One electron on the bare nuclei of C₂HCl₂N (SMILES N#CC(Cl)Cl)

The 6 nuclei of C₂HCl₂N are fixed by this idealized Z-matrix, in bohr and degrees:
N1
C2 N1 2.2
C3 C2 2.75 N1 180
Cl4 C3 3.35 C2 110
Cl5 C3 3.35 C2 110 Cl4 −120
H6 C3 2.05 C2 111 Cl4 120
One nonrelativistic electron in ℝ³ has H = −½Δ − Σ Zᵢ/rᵢ in atomic units. We enclose the deepest levels of this ion, C₂HCl₂N⁵³⁺.

Bounds are rounded outwards (lower ones down, upper ones up). Percentages come from the printed numbers.

Near a nucleus Z, the other 5 attract by Φ + U₁ + U₂ + …, where the multipole Uₗ has the angular mean square (Mₗrˡ)²/(2l+1), so M₁ is the field. Its 1s level should be near e = −Z²/2 − Φ. Distances are shown rounded, but all sums use them unrounded.
Cl4 and Cl5: Φ = 7/6.86 + 6/5.01 + 6/3.35 + 17/5.45 + 1/4.45 ≈ 7.352, so e ≈ −151.852. The fields at Cl4, 0.57 from Cl5, 0.53 from C3, 0.24 from C2, 0.15 from N1 and 1 more, combine to M₁ = 1.39; M₂ = 0.265 and M₃ = 0.056.

Cutting space into disjoint balls and their exterior, with Neumann conditions, lowers every level. For a nucleus alone in a ball of radius d, the slopes of hydrogen's regular s and p solutions at Zd give floors, in units of Z²: Cl (d = 0.9) has its first two levels above −0.501×289 and −0.126×289; N (d = 0.7) has no level under −0.508×49; C (d = 0.7) has no level under −0.522×36; H (d = 0.5) has no level under −3.056. In Cl4's ball the others attract by at most Σ Z/(distance − 0.9) ≈ 7/5.96 + 6/4.11 + 6/2.45 + 17/4.55 + 1/3.55, which rounds up to 9.1. The exterior's potential is harmonic, so it is lowest on some ball's surface. For each ball, here are that attraction, the floors under its first two levels, and the floor under the potential on its surface.
ball | others | first | second | surface
N1 | 11.2 | −36.1 | – | −21.2
C2 | 15.8 | −34.6 | – | −24.4
C3 | 18.2 | −37.0 | – | −26.8
Cl4, Cl5 | 9.1 | −153.9 | −45.6 | −28.0
H6 | 15.5 | −18.6 | – | −17.5
So at most 2 levels lie under ρ = −45.6, set by Cl4's second level, and the ground energy is at least −153.9, against −1458 for the united atom. The balls tried give no ρ a full hartree above the 1s levels of C and N, so those aren't enclosed.

With that count, Temple's lower bound lies about σ²/(−45.6 − e) under the energy of a trial function with variance σ². A plain 1s has σ² ≈ M₁²/Z² + 9M₂²/2Z⁴ + 45M₃²/Z⁶. The factor 1 + Σ Uₗ(1/(lZ²) + r/((l+1)Z)), over l ≤ L, cancels those multipoles and gains about 9M₁²/4Z⁴ + 15M₂²/2Z⁶ + 525M₃²/8Z⁸.
Cl4 and Cl5: σ² ≈ 1.39²/289 + 0.265²/18560 + 0.056²/536390 ≈ 0.0067, and with every remainder bounded it is at most 0.0067, costing 0.0067/106 = 6.3×10⁻⁵. Polarizing gains 5.2×10⁻⁵ + 2.2×10⁻⁸ + 3.0×10⁻¹¹, and leaves σ² ≤ 4.2×10⁻⁶, 2.6×10⁻⁸, 2.0×10⁻⁸ for L = 1, 2, 3.

Lehmann's method treats the 2 functions together: if (H−λ)(H−ρ) is negative on the span of m of them, m levels lie between λ and ρ. Terms between sites are bounded by Cauchy–Schwarz. This and Ritz's upper bounds take 0.1 s of interval arithmetic. The table has each level's enclosure without polarization, its widths before rounding as L grows, and the best enclosure.
level | near | L=0 | widths at L=1, 2, 3 | best | width/Φ
1 | Cl4/Cl5 | [−151.852141, −151.852077] | 4×10⁻⁸, 2×10⁻¹⁰, 2×10⁻¹⁰ | [−151.852129533, −151.852129532] | 1×10⁻⁸%
2 | Cl4/Cl5 | [−151.852141, −151.852077] | 4×10⁻⁸, 2×10⁻¹⁰, 2×10⁻¹⁰ | [−151.852129533, −151.852129532] | 1×10⁻⁸%

Cl4 and Cl5, 5.45 apart, have an element of H − e of at most 7×10⁻¹⁷ between their functions. Levels 1 and 2 aren't resolved, and differ by at most 1.0×10⁻⁹. The balls' −153.9 was 1.3% too low.